Temple's bound by hand for the lowest Pᵉ level of charges −1, −1, +5 with masses 5, 1, ∞

Particles 1, 2 and 3 have charges −1, −1, +5 and masses 5, 1, ∞, and move in continuous space. With ħ = 1,
H = p₁²/10 + p₂²/2 − 5/r₁ − 5/r₂ + 1/r₁₂,
where r₁ and r₂ are measured from particle 3.
The Pᵉ sector has L = 1 and even parity. It has no s orbitals, so its continuum starts at E∞ = −15.625, the 2p energy of the pair (1, 3). Enclose its lowest level E₁ with a single exponential, relative to the binding energy B = E∞ − E₁.

Bounds are rounded outwards (lower ones down, upper ones up). Gaps and the final percentages come from the printed numbers.

The next level. Removing the positive term 1/r₁₂ lowers the first levels to −18.75 (2p2p), −17.0138… (2p3p) and −16.4062… (2p4p). On 2p2p and 2p3p, r₁₂ has the matrix D ≈ [1.023, −0.3483; −0.3483, 2.511], and by Cauchy–Schwarz 1/r₁₂ is at least the operator that is D⁻¹ on them and 0 elsewhere (Bazley's projection). Adding D⁻¹ to their energies gives [−17.7240, 0.1423; 0.1423, −16.5958], with eigenvalues −17.742 and −16.578. 2p4p and the higher states stay put, so, rounding down, E₂ ≥ −16.58. With no level in between, (H − E₁)(H + 16.58) ≥ 0, which is Temple's E₁ ≥ ⟨H⟩ − σ²/(−16.58 − ⟨H⟩) for a state with ⟨H⟩ < −16.58 and variance σ².

An uncorrelated function. Take φ = A exp(−12.5r₁ − 2r₂), with wⱼ = xⱼ + iyⱼ, A = w₁z₂ − z₁w₂ and θᵢ the angle at particle i:
Hφ/φ = −17.625 − 1/r₂ + 1/r₁₂.
Here ⟨1/r₂⟩ = 1 and ⟨1/r₁₂⟩ ≈ 0.976763, so ⟨H⟩ ≈ −17.625000 − 1.000000 + 0.976763 = −17.648237, which rounds up to −17.64823. Also ⟨1/r₁₂²⟩ ≈ 1.25102, ⟨1/r₂²⟩ = 4/3 and ⟨1/(r₂r₁₂)⟩ ≈ 1.26649. The covariances of 1/r₂ and 1/r₁₂ are
[0.33333, 0.28973; 0.28973, 0.29695].
Weighted by the coefficients in Hφ/φ, the diagonal gives 0.33333 + 0.29695 and the cross terms −0.57946, so σ² ≈ 0.05082. Subtracting 0.05082/1.06823 gives −17.6959 ≤ E₁ ≤ −17.64823.

A correlated function. Take φ = A exp(−12.5r₁ − 2.2r₂ + 0.1r₁₂):
Hφ/φ = −18.051 − 0.6/r₂ + 0.76/r₁₂ + 0.25 cos θ₁ + 0.22 cos θ₂.
Here ⟨1/r₂⟩ ≈ 1.051272, ⟨1/r₁₂⟩ ≈ 1.022008, ⟨cos θ₁⟩ ≈ 0.1715213 and ⟨cos θ₂⟩ ≈ 0.9745528, so ⟨H⟩ ≈ −18.051000 − 0.630763 + 0.776726 + 0.042880 + 0.214402 = −17.647755, which rounds up to −17.64775. The covariances of 1/r₂, 1/r₁₂, cos θ₁ and cos θ₂ are
[0.36970, 0.31573, 0.050517, −0.019628; 0.31573, 0.32226, −0.0031094, −0.017667; 0.050517, −0.0031094, 0.19508, −0.0028267; −0.019628, −0.017667, −0.0028267, 0.0026736].
Weighted by the coefficients in Hφ/φ, the diagonal gives 0.13309 + 0.18614 + 0.01219 + 0.00013 and the cross terms −0.30532, so σ² ≈ 0.02623. Subtracting 0.02623/1.06775 gives −17.6724 ≤ E₁ ≤ −17.64775.

For scale, a separate calculation with 111 Hylleraas terms gives −17.6506206 ≤ E₁ ≤ −17.6506194, whose upper end gives B ≈ 2.03. These are several choices of exp(−αr₁ − βr₂ + γr₁₂), some tuned on a coarse grid:
choice | α, β, γ | E₁ ≤ | σ² | E₁ ≥ | gap/B
hydrogenic | 12.5, 2.5, 0 | −17.5435 | 0.441 | −18.002 | 0.23
tuned for ⟨H⟩ at γ = 0 | 12.5, 2, 0 | −17.64823 | 0.05082 | −17.6959 | 0.023
tuned for Temple at γ = 0 | 12.5, 2, 0 | −17.64823 | 0.05082 | −17.6959 | 0.023
tuned for ⟨H⟩ | 12.5, 2.1, 0.05 | −17.64953 | 0.0311 | −17.6787 | 0.014
tuned for Temple | 12.5, 2.2, 0.1 | −17.64775 | 0.02623 | −17.6724 | 0.012
exact cusps | 12.5, 2.5, 5/12 | −17.6356 | 0.2063 | −17.832 | 0.097

One more term, ψ = (1 + t f) A exp(−12.5r₁ − 2.2r₂ + 0.1r₁₂), with t chosen for the lower bound:
f | t | E₁ ≤ | σ² | E₁ ≥ | gap/B
r₁₂ | 0.025 | −17.64892 | 0.0233 | −17.6708 | 0.011
r₁r₂ cos θ₃ | 0.027 | −17.6478 | 0.0244 | −17.6707 | 0.011
r₂ | 0.036 | −17.6494 | 0.02334 | −17.6713 | 0.011
r₂² | 0.058 | −17.6475 | 0.0227 | −17.6688 | 0.010
(r₁₂ − r₂) | 0.019 | −17.64767 | 0.0256 | −17.6717 | 0.012
The table leaves out f = r₁₂², (r₁ − r₂)², r₁r₂ and r₁, each of which removes under 3% of the lower bound's error. For f = r₂², in Lehmann's form, E₁ ≥ −16.58 + ‖(H + 16.58)ψ‖²/⟨ψ|H + 16.58|ψ⟩ ≈ −16.58 − (1.1663 + 4.0016t + 4.1461t²)/(1.0678 + 3.7942t + 2.7860t²), which at t = 0.058 is at least −17.6688.

Measured from −17.6506194, that function's upper bound is 0.15% of B higher and its lower bound 0.90% lower, against 54% without repulsion. Bazley's small matrix itself gives E₁ ≥ −17.75, which is 4.9% lower.